Density-matrix conditions for a C₉H₉ anion with one octagon in the Pariser–Parr–Pople model

The neutral parent is C₉H₉, with the SMILES [CH2]C1=CC=CC=CC=C1. Its nine carbons, numbered in that order, have one π orbital each, and the nine bonds are 1–2–…–9 and 2–9. The Hamiltonian is H = −t Σ hᵢⱼ + U Σ nᵢ↑nᵢ↓ + Σ Vᵢⱼ(nᵢ − 1)(nⱼ − 1), where hᵢⱼ = Σσ (c†ᵢσ cⱼσ + h.c.) hops along a bond. Here t = 2.4 eV and U = 11.26 eV. The geometry is idealized as flat, with bonds of 1.4 Å, regular rings and radial bonds from the rings. The last sum has each pair of atoms once. At r Å apart, Vᵢⱼ is Ohno's form U/√(1 + (Ur/14.4)²) rounded to 0.01 eV, which at the shortest distances gives 7.59 eV at 1.40 Å, 5.42 eV at 2.33 Å and 4.99 eV at 2.59 Å.

We bound E₀, the lowest energy of this finite lattice model with 10 π electrons and any spin, by minimizing ⟨H⟩ under conditions that every two-electron density matrix obeys. The dual solutions are verified in interval arithmetic.

Bounds are rounded outwards (lower ones down, upper ones up). Gaps, gains and their percentages come from the printed numbers.

The Hückel levels are ±5.002, ±3.772, ±3.394, ±1.036 and 0 eV, so 10 free electrons close a shell below a gap of 1.036 eV. The best determinant found, which breaks spin symmetry with |n↑ − n↓| up to 0.28, gives E₀ ≤ −8.446 eV and a Lanczos vector of spin 0 over 15,876 determinants gives E₀ ≤ −9.790 eV, a correlation energy of 1.344 eV.

Averaged over spin rotations and the symmetry (3↔9, 4↔8, 5↔7), the one- and two-electron density matrices have 918 distinct entries, which fix ⟨H⟩ and are tied by ⟨Σnᵢ⟩ = 10 and ⟨c†c(Σnᵢ − 10)⟩ = 0. Condition D asks for ⟨A†A⟩ ≥ 0 for every combination A of products cc, which gives blocks of 45 singlet and 36 triplet pairs. Alone, it lets all 45 electron pairs take the ground state of two electrons with the one-body terms divided by 9, after the products of charges are expanded. That energy is at least −6.2706 eV for a singlet and −6.2625 eV for a triplet, so E₀ ≥ 181.79 + 45×(−6.2706) = −100.3870 eV. This puts 5.04 electrons in one orbital.

Q does the same for c†c†, and G for c†c less a constant, with 81 charge and 81 spin operators. T1 and T2 ask for ⟨A†A + AA†⟩ ≥ 0 with A made of ccc or of c†cc, in which three-electron terms cancel. Here their terms lie on at most two atoms or on one of the 10 connected triples. Symmetry splits the blocks further.

conditions | largest block | seconds | E₀ ≥ | gap/correlation energy
DQ | 27 | 1.3 | −34.051 | 1805%
DG | 45 | 3.3 | −10.557 | 57%
DQG | 45 | 3.8 | −10.257 | 35%
DQG + T1 | 49 | 4.6 | −10.207 | 31%
DQG + T2 terms within a bond | 45 | 3.5 | −10.257 | 35%
DQG + T2 terms on any two atoms | 123 | 6.3 | −10.233 | 33%
DQG + T1 + T2 | 153 | 10 | −10.139 | 26%

The optima found violate the missing conditions by these lowest eigenvalues, for A with a unit vector of coefficients over distinct products of spin orbitals.

optimum | Q (singlet, triplet) | G (charge, spin) | T1 (spin ½, 3/2) | T2 (spin ½, 3/2)
D | −3.7, −3.7 | −19, −20 | −3.7, −1.5 | −13, −12
DQ | imposed | −3.0, −0.68 | −0.50, −0.50 | −3.0, −0.67
DG | −0.099, −0.026 | imposed | −0.044, ≥ 0 | −0.043, −0.011
DQG | imposed | imposed | −0.0086, −0.00089 | −0.0069, −0.0083
DQG + T1 | imposed | imposed | imposed | −0.0045, −0.0072

A most violated T2 operator at the DQG optimum has 0%, 74% and 26% of its weight on one, two and three atoms. Of the 0.118 eV that T1 and T2 gain together, T1 alone brings 42% and T2 within bonds 0%. Taking one block out of DQG lowers its unrounded bound (in eV) by 20.079 for G's charge block, 0.341 for G's spin block, 0.209 for Q's singlets, 0.066 for D's singlets, 0.035 for Q's triplets and 0.017 for D's triplets. Some of the uncertified optimal moments compare with the symmetry-averaged trial state's as follows.

moment | DQ | DQG | all five | trial state
⟨n₁⟩ | 1.473 | 1.172 | 1.176 | 1.159
⟨n₂⟩ | 1.328 | 0.950 | 0.950 | 0.904
⟨n₃⟩ | 1.092 | 1.192 | 1.189 | 1.235
⟨n₄⟩ | 1.007 | 1.020 | 1.018 | 0.968
⟨n₅⟩ | 1.000 | 1.214 | 1.219 | 1.282
⟨n₁↑n₁↓⟩ | 0.473 | 0.233 | 0.238 | 0.240
⟨n₂↑n₂↓⟩ | 0.328 | 0.169 | 0.179 | 0.160
⟨n₃↑n₃↓⟩ | 0.092 | 0.280 | 0.287 | 0.331
⟨n₄↑n₄↓⟩ | 0.007 | 0.191 | 0.197 | 0.184
⟨n₅↑n₅↓⟩ | 0.0002 | 0.303 | 0.318 | 0.376
⟨h₁₂⟩ | 0.788 | 1.420 | 1.418 | 1.516
⟨h₂₃⟩ | 0.348 | 0.825 | 0.833 | 0.776
⟨h₃₄⟩ | 0.051 | 1.336 | 1.348 | 1.429
⟨h₄₅⟩ | 0.002 | 1.066 | 1.070 | 1.047
⟨h₅₆⟩ | 0.00006 | 1.190 | 1.202 | 1.242
⟨S₁·S₂⟩ | 0.000 | −0.324 | −0.313 | −0.337
⟨S₂·S₃⟩ | 0.000 | −0.119 | −0.108 | −0.081
⟨S₃·S₄⟩ | 0.0004 | −0.280 | −0.275 | −0.276
⟨S₄·S₅⟩ | 0.0002 | −0.188 | −0.173 | −0.136
natural occupation 4 | 1.000 | 1.829 | 1.837 | 1.929
natural occupation 5 | 1.000 | 1.730 | 1.728 | 1.852
natural occupation 6 | 1.000 | 0.364 | 0.367 | 0.156
natural occupation 7 | 1.000 | 0.080 | 0.071 | 0.059

As the electron number N varies, the first three rungs give these lower bounds.

N | best determinant | trial spin | E₀ ≤ | DQ | DG | DQG | last gap/correlation energy
7 | −16.536 | 1/2 | −17.567 | −33.779 | −18.104 | −18.019 | 44%
8 | −19.706 | 0 | −21.050 | −45.311 | −21.636 | −21.517 | 35%
9 | −17.566 | 1/2 | −18.697 | −51.951 | −19.193 | −19.122 | 38%
10 | −8.446 | 0 | −9.790 | −34.051 | −10.557 | −10.257 | 35%
11 | 5.984 | 1/2 | 4.953 | −11.259 | 4.057 | 4.501 | 44%